Sums of squares for the gap of a spin-1 chain with a polarized valence bond

On an infinite chain with the spin-1 states |+⟩, |0⟩, |−⟩, Ω has amplitudes ⋯A(s₁)A(s₂)⋯, where
A(+) = [[0,6], [0,0]]
A(0) = [[1,0], [0,−4]]
A(−) = [[0,0], [−1,0]]
In H = Σhᵢ, each h = P₁ + 3P₂ + P₃ + 2P₄ + P₅ acts on 2 adjacent sites. The P's project on the spans of these orthogonal vectors (squared norms in brackets):
P₁: φ₁ = |++⟩ (1)
P₂: φ₂ = |−−⟩ (1)
P₃: φ₃ = |+0⟩ + 4|0+⟩ (17)
P₄: φ₄ = |+−⟩ + 6|00⟩ + 16|−+⟩ (293)
P₅: φ₅ = |0−⟩ + 4|−0⟩ (17)
Bound the bulk gap Δ.

All bounds are rounded outwards (lower ones down, upper ones up). The percentage width comes from the printed bounds, as does the percentage after “at least”, which is rounded down.

The entries of A(s₁)A(s₂) give the 2-site states that occur in Ω:
(1,1): −6|+−⟩ + |00⟩
(1,2): −24|+0⟩ + 6|0+⟩
(2,1): 4|0−⟩ − |−0⟩
(2,2): 16|00⟩ − 6|−+⟩
They span 4 of 9 dimensions. Products of length 2 span all 2×2 matrices and 3 sites have exactly 4 zero-energy states. So on any longer stretch those differ only by their end indices, and Ω is the infinite chain's only one.

The transfer map E(X) = ΣA(s)XA(s)ᵀ is [[1,36], [1,16]] on X₁₁,X₂₂ and −4 on X₁₂ (likewise transposed). From (x + 4)²(x² − 17x − 20) = 0 its top eigenvalue is λ = (17 + 3√41)/2, with left eigenvector L = diag(1, 17.10) and right R = diag(1, 0.4751). The next in modulus is −4, so the correlation length is 0.662.

Upper bound. Superpose, with phases zˣ = e^(ikx), the states in which site x has B in place of A, where B(+) = e₂₂, B(0) = 0, B(−) = 0 in matrix units eᵢⱼ. A term of H feels only the copies with B under it, and each φ with N ≠ 0 contributes (from unrounded λ, L and R, here and below):
φ | N = ⟨φ|BA + zAB⟩ | weight × tr(N†LNR)/‖φ‖²
φ₁ | 6ze₁₂ | 17.105
φ₃ | (−4−16z)e₂₂ | 130.03 + 61.191 cos k
φ₄ | −e₂₁ | 0.11676
The sum 147.25 + 61.191 cos k, over λ²tr(LR) = 2991.6, is the energy per site: 0.02877 at k = π. Copies 0,1,2,3 sites apart overlap by 0.0492, 0, 0, 0, and the Fourier sum of all overlaps is the squared norm per site, 0.04918. So Δ ≤ 0.585. The single mode Σₓe^(ikx)(Oₓ − ⟨O⟩)Ω with O = |+⟩⟨0| and k = π gives 0.619. Optimizing B on 1, 2, 3, 4, 5 sites (8, 24, 72, 216, 648 parameters, 2 s) gives Δ ≤ 0.5777, 0.576278, 0.576261, 0.576261, 0.576261 at k = π.

A short certificate, checked exactly, is M = {h₁,h₂} + ΣᵢΣ_P aᵢ(P) g(P) Pᵢ ≥ 0, where h = Σg(P) P:
P | g | a₁, a₂ | g − Σa
P₁ | 1 | 0.25, 0.21 | 0.54
P₂ | 3 | 1.6, 0.86 | 0.54
P₃ | 1 | 0.23, 0.23 | 0.54
P₄ | 2 | 0.2, 1.26 | 0.54
P₅ | 1 | 0.2, 0.26 | 0.54
The anticommutators have total weight 1 at distance 1, as in H², and farther terms commute and have products ≥ 0. So the translates of M add up to at most H² − 0.54H, and Δ ≥ 0.54.

Lower bounds. Let εₘ be the least nonzero level of m consecutive terms with open ends. Terms more than 1 apart commute, so their products are ≥ 0, and ‖h‖ ≤ 3. Squaring the block and adding its translates, as Knabe did, then gives Δ ≥ (mεₘ − 3)/(m − 1). Gosset and Mozgunov's weights j(m + 1 − j) on the terms give (28/27)(ε₆ − 9/28) at m = 6. More flexibly, a semidefinite program makes Σᵢⱼhᵢhⱼ/(m − |i − j|) − γΣhᵢ/m + Y⊗1 − 1⊗Y ≥ 0 on the block, where Y acts on the excited states of m − 1 terms, within each class of strings that they connect. Over all translates Y cancels and only distant products are missing, so H² ≥ γH and Δ ≥ γ.
m | largest matrix | εₘ ≥ | Knabe | Gosset–Mozgunov | unknowns in Y | γ | seconds
2 | 7 | 13/17 | none | none | 5 | 0.543 | 0.04
3 | 19 | 0.6845 | none | none | 59 | 0.57561 | 0.08
4 | 51 | 0.6472 | none | 0.0561 | 525 | 0.576245 | 0.2
5 | 141 | 0.6266 | 0.0332 | 0.216 | – | not run | 0.04
6 | 393 | 0.6138 | 0.136 | 0.3032 | – | not run | 0.3

What mattered at m = 4. Each version of that inequality is limited by a worst block state (uncertified), whose products at distance 0, 1, … add up to about the best γ, in units of its energy. With Y = 0 it has 14, 36, 36, 14% of its energy on successive terms, whereas Y forces equal shares.
version | % of its energy in the leading parts of h | products by distance | γ
Y = 0 | P₃: 76, P₁: 24, the rest: <1 | 1.005, −0.479, 0.004, ≈0 | 0.529
no products beyond distance 1 | P₃: 84, P₁: 15, P₄: 1, the rest: <1 | 1.013, −0.445 | 0.5675
full | P₃: 85, P₁: 14, P₄: 1, the rest: <1 | 1.006, −0.434, 0.004, ≈0 | 0.576245
The best trial state puts 14, ≈0, 85, 1, <1% of its energy in P₁, P₂, P₃, P₄, P₅.

So 0.576245 ≤ Δ ≤ 0.576261, a width of 0.0028% of the upper bound. The level ε₆ exceeds Δ by at least 6.5%. A ring of 9 sites has gap 0.602 (uncertified), but these bounds are for the infinite chain.